Handy–Bessis bounds for the potential −0.5/r + 2r² + 0.1r³ (three dimensions, ℓ = 0)

A particle in three dimensions has H = p² + V(r), with V = −0.5/r + 2r² + 0.1r³ and ħ = 2m = 1. Its angular momentum is ℓ = 0. Bound the lowest level of this sector, E₀.

Bounds, including derived ones, are rounded outwards (lower ones down, upper ones up). Widths and widening factors come from the printed numbers.

The reduced radial function u obeys −u″ + Uu = Eu, with U = V, and vanishes at the origin like r. The lowest state has no node, so μₜ = ∫rᵗ Gu dr, with G = r, are the moments of a positive measure. For a test function Gh, (H − E)Gh = GR with
  R = −h″ − 2r⁻¹h′ + (0.1r³ + 2r² − 0.5r⁻¹ − E)h.
At E = E₀, ∫GRu dr = 0. Taking h = rᵗ gives
  0.1μₜ₊₃ + 2μₜ₊₂ − Eμₜ − 0.5μₜ₋₁ − t(t + 1)μₜ₋₂ = 0
With μ₀ = 1, in terms of E, μ₁, μ₋₁ and μ₂,
  μ₃ = 10E + 5μ₋₁ − 20μ₂
  μ₄ = 5 − 200E + 10Eμ₁ − 80μ₋₁ + 400μ₂
  μ₅ = −40 + 4000E + 5μ₁ − 200Eμ₁ + 1600μ₋₁ − 8000μ₂ + 10Eμ₂
  μ₆ = 800 − 80000E + 100E² + 20μ₁ + 4000Eμ₁ − 32000μ₋₁ + 50Eμ₋₁ + 160005μ₂ − 400Eμ₂

Their Hankel matrix must be positive, also when weighted by r⁻¹. For instance,
  μ₁μ₃ − μ₂² = 10Eμ₁ − 20μ₁μ₂ + 5μ₁μ₋₁ − μ₂² ≥ 0
  μ₂μ₄ − μ₃² = −100E² + 5μ₂ + 200Eμ₂ − 100Eμ₋₁ + 10Eμ₁μ₂ + 120μ₂μ₋₁ − 25μ₋₁² ≥ 0
Where that fails, some h has R > 0, which the integral above forbids at E₀. At E = 2.6,
  h = r³ + 10r² − 60r + 80
  h′ = 3r² + 20r − 60
  h″ = 6r + 20
  R = 0.1r⁶ + 3r⁵ + 14r⁴ − 114.6r³ + 133.5r² + 139r − 238 + 80r⁻¹
R is positive for r > 0, with minimum 3.2 at r ≈ 0.658. As h > 0 too, the local energy E + R/h exceeds E, and E₀ > 2.6 (Barta).
At E = 4.4,
  h = r⁵ + 100r⁴ − 600r³ + 1000r² + 100r − 1010
  h′ = 5r⁴ + 400r³ − 1800r² + 2000r + 100
  h″ = 20r³ + 1200r² − 3600r + 2000
  R = 0.1r⁸ + 12r⁷ + 140r⁶ − 1104.4r⁵ + 1569.5r⁴ + 2659r³ − 8120r² + 6260r − 1606 + 305r⁻¹
R is positive for r > 0, with minimum 20 at r ≈ 1.30. Here h changes sign at r ≈ 1.89. Kept only where h < 0, so that hR < 0, the test function is a trial state of energy below E, so E₀ < 4.4.
The table has the best bounds found as more moments are used, each with an exactly checked h. Diagonalization guides the search for E. The interval's width is relative to the first excitation energy in this sector, E₁ − E₀ ≈ 6.09.

moments up to | matrix size | E₀ | width | seconds
r⁴ | 3 | none | — | 0.02
r⁶ | 4 | [2.9, 118.5] | 19 | 0.07
r⁸ | 5 | [3.48, 4.16] | 0.11 | 0.05
r¹⁰ | 6 | [3.53, 3.694] | 0.027 | 0.05
r¹² | 7 | [3.659, 3.687] | 0.0046 | 0.06
r¹⁴ | 8 | [3.6659, 3.6688] | 4.8×10⁻⁴ | 0.08
r¹⁶ | 9 | [3.6668, 3.66746] | 1.1×10⁻⁴ | 0.09
r²⁰ | 11 | [3.667362, 3.6673743] | 2.0×10⁻⁶ | 0.1
r²⁴ | 13 | [3.66736957, 3.66736992] | 5.7×10⁻⁸ | 0.2

With moments up to r¹⁰: leaving out the matrix weighted by r⁻¹ widens the interval to [2.2, 7.2], by a factor of 30. Any positive factor may multiply both the measure and the test function, which changes the recursion. With moments up to r¹⁰, and factors scaled to the diagonalized state's size:

factor | E₀ | width
exp(−0.7r) | [3.643, 3.72] | 0.013
exp(−2r) | [3.636, 3.677] | 0.0067
exp(−4r) | [3.645, 3.681] | 0.0059
exp(−0.3r²) | [3.6651, 3.6720] | 0.0011
exp(−r²) | [−57.1, 3.66780] | 10
exp(−2r²) | ≤ 3.89 | —

With the factor exp(−0.3r²),
  R = −h″ + (1.2r − 2r⁻¹)h′ + (0.1r³ + 1.64r² + 1.8 − 0.5r⁻¹ − E)h
  0.1μₜ₊₃ + 1.64μₜ₊₂ + [0.6(2t + 3) − E]μₜ − 0.5μₜ₋₁ − t(t + 1)μₜ₋₂ = 0
At E = 3.56,
  h = r⁵ − 30r⁴ + 400r³ − 900r² − 700r + 2714
  h′ = 5r⁴ − 120r³ + 1200r² − 1800r − 700
  h″ = 20r³ − 360r² + 2400r − 1800
  R = 0.1r⁸ − 1.36r⁷ − 9.2r⁶ + 570.24r⁵ − 1637.7r⁴ − 155.6r³ + 4274.96r² − 3958r + 973.36 + 43r⁻¹
R is positive for r > 0, with minimum 3.3 at r ≈ 0.649. Also h > 0, so E₀ > 3.56.
At E = 3.7,
  h = r⁵ − 30r³ + 73r² + 30r − 164.5
  h′ = 5r⁴ − 90r² + 146r + 30
  h″ = 20r³ − 180r + 146
  R = 0.1r⁸ + 1.64r⁷ − 3r⁶ − 37.8r⁵ + 122.22r⁴ − 48.25r³ − 218.28r² + 302.5r − 140.45 + 22.25r⁻¹
R is positive for r > 0, with minimum 0.12 at r ≈ 1.20. Here h changes sign at r ≈ 2.65, so E₀ < 3.7.

moments up to | E₀ with this factor | width | seconds
r⁴ | ≤ 18.9 | — | 0.04
r⁶ | [3.52, 5.5] | 0.33 | 0.04
r⁸ | [3.58, 3.693] | 0.019 | 0.05
r¹⁰ | [3.6651, 3.6720] | 0.0011 | 0.06
r¹² | [3.66717, 3.66778] | 1.0×10⁻⁴ | 0.07
r¹⁴ | [3.66730, 3.667376] | 1.2×10⁻⁵ | 0.1
r¹⁶ | [3.6673690, 3.667376] | 1.1×10⁻⁶ | 0.1
r²⁰ | [3.66736961, 3.66736965] | 6.6×10⁻⁹ | 0.2

E₀ is concave in the coefficient of r³ in V, with slope ⟨r³⟩. The same method gives E₀ ≥ 3.6333359 at 0.07 and E₀ ≥ 3.7007983 at 0.13. The chords to E₀ ≤ 3.66736965 at 0.1 put ⟨r³⟩ in [1.114, 1.135], and diagonalization gives 1.124.

Perturbation theory about the Coulomb potential −4/r, whose lowest state is r exp(−2r), multiplies that state by 1 + h₁ + h₂ + …, with
  h₁ = (1680r − 255r² − 170r³ − 6r⁴)/960
  h₂ = (650274975r² − 253267350r³ − 109049010r⁴ + 27855408r⁵ + 9546880r⁶ + 582720r⁷ + 10080r⁸)/516096000
Its partial sums, of the terms as rounded, compare with the best bounds on E₀ as follows.

order | energy term | sum | (sum − nearer bound)/(E₁ − E₀)
0 and 1 | 147/32 ≈ 4.594 | 4.594 | 0.15
2 | ≈ −1.435 | 3.159 | −0.083
3 | ≈ 1.069 | 4.228 | 0.092
4 | ≈ −4.075 | 0.153 | −0.58
5 | ≈ 43.651 | 43.804 | 6.6
6 | ≈ −650.523 | −606.719 | −100

Let E* be the lowest level for ℓ = 1. With test functions r² exp(−0.3r²) h,
  R = −h″ + (1.2r − 4r⁻¹)h′ + (0.1r³ + 1.64r² + 3 − 0.5r⁻¹ − E)h
  0.1μₜ₊₃ + 1.64μₜ₊₂ + [0.6(2t + 5) − E]μₜ − 0.5μₜ₋₁ − t(t + 3)μₜ₋₂ = 0
  μ₃ = −30 + 10E + 5μ₋₁ − 16.4μ₂
  μ₄ = 497 − 164E − 42μ₁ + 10Eμ₁ − 42μ₋₁ + 268.96μ₂
  μ₅ = −8050.8 + 2689.6E + 693.8μ₁ − 164Eμ₁ + 688.8μ₋₁ − 4464.944μ₂ + 10Eμ₂
At E = 6.5,
  h = r³ − 20r + 37
  h′ = 3r² − 20
  h″ = 6r
  R = 0.1r⁶ + 1.64r⁵ − 2r⁴ − 29r³ + 60.18r² + 28r − 119.5 + 61.5r⁻¹
R is positive for r > 0, with minimum 0.92 at r ≈ 0.992. Also h > 0, so E* > 6.5.
At E = 6.92,
  h = r⁵ + 200r⁴ − 1460r³ + 3140r² − 340r − 4020
  h′ = 5r⁴ + 800r³ − 4380r² + 6280r − 340
  h″ = 20r³ + 2400r² − 8760r + 6280
  R = 0.1r⁸ + 21.64r⁷ + 182r⁶ − 2078.32r⁵ + 5291.1r⁴ − 632.4r³ − 16235.6r² + 25634.8r − 15471.6 + 3370r⁻¹
R is positive for r > 0, with minimum 12 at r ≈ 1.48. Here h changes sign at r ≈ 2.72, so E* < 6.92.
Moments up to r²⁰ put E* in [6.86569936, 6.86569943], and E* − E₀ in [3.19832971, 3.19832982].